Testing a local energy with a kink for a quadratic-plus-sextic potential on the line

A particle on the line has H = −d²/dx² + V with V = x⁶ − 4x² (ħ²/2m = 1). E₀ is its lowest energy. It is claimed that ξ = exp(|x|/2 − 7x²/16) has Hξ/ξ ≥ C = −61/25 for x ≠ 0, and hence that E₀ ≥ C. Check the argument and its conclusion.

Bounds are rounded outwards (lower ones down, upper ones up). Gaps and percentages come from the rounded numbers as printed.

The ground state has no node, so work among even states. By symmetry all formulas are written for x > 0.

With W = −ξ′/ξ = 7x/8 − 1/2 and U = V + W′ − W²,
  W′ = 7/8 and W² = 49x²/64 − 7x/8 + 1/4
  U = x⁶ − 305x²/64 + 7x/8 + 5/8
  U + 61/25 = x⁶ − 305x²/64 + 7x/8 + 613/200 = (x − 11/10)²(x⁴ + 11x³/5 + 363x²/100 + 1331x/250 + 613/242) + 21119x²/968000 + 391x/68750 ≥ 0
so the premise is right. But W jumps from 1/2 to −1/2 at the origin, which adds −δ(x) to U. The argument proves only H + δ(x) ≥ −61/25.

For real W(x), integrating ‖ψ′ + Wψ‖² by parts gives H = A†A + U, with A = d/dx + W and U = V + W′ − W² (W(0) = 0 leaves no boundary term). As A†A ≥ 0, E₀ ≥ inf U, and a number lies under U if the difference can be written with no negative term. With W = ax³, U = (1 − a²)x⁶ + (3a − 4)x², and inf U is largest near a = 0.853. For W = 2x³/3,
  W′ = 2x² and W² = 4x⁶/9
  U = 5x⁶/9 − 2x²
  U + 3/2 = 5x⁶/9 − 2x² + 3/2 = (x² − 1)²(5x²/9 + 11/18) + (1/2)(x² − 4/3)² ≥ 0
so E₀ ≥ −3/2 = −1.5. That exceeds C, so the conclusion happens to be true.

Upper bound. The mean energy of any trial state is at least E₀. The state ψ = e^(−ax²/2) has ⟨xⁿ⁺²⟩/⟨xⁿ⟩ = (n + 1)/(2a), and kinetic energy a/2. So ⟨H⟩ = a/2 + 15/(8a³) − 2/a, which has a minimum near a = 1.38, and a = 3/2 gives E₀ ≤ 3/4 + 5/9 − 4/3 = −1/36 < −0.02.

A more flexible state does better. Take ψ = (1 + 2x²)φ with φ = e^(−5x²/4), so that ψ′/φ = 3x/2 − 5x³. Averaging over the normalized φ², ⟨xⁿ⁺²⟩/⟨xⁿ⟩ = (n + 1)/5, so ⟨x²⟩ = 1/5, ⟨x⁴⟩ = 3/25, ⟨x⁶⟩ = 3/25, ⟨x⁸⟩ = 21/125 and ⟨x¹⁰⟩ = 189/625. Then
  norm = ⟨4x⁴ + 4x² + 1⟩ = 12/25 + 4/5 + 1 = 57/25
  kinetic = ⟨25x⁶ − 15x⁴ + 9x²/4⟩ = 3 − 9/5 + 9/20 = 33/20
  potential = ⟨4x¹⁰ + 4x⁸ − 15x⁶ − 16x⁴ − 4x²⟩ = 756/625 + 84/125 − 9/5 − 48/25 − 4/5 = −1649/625
and E₀ ≤ (33/20 − 1649/625)/(57/25) = −2471/5700 < −0.43.

So −1.50 ≤ E₀ ≤ −0.43, a gap of 42% of the zero-point energy (2.56). Numerically (uncertified) E₀ ≈ −0.523. On the same scale the lower bound misses it by 38%, and the upper bounds −0.02 and −0.43 by 20% and 3.6%. C = −2.44 lies below the numerical E₀ by 75% of that scale.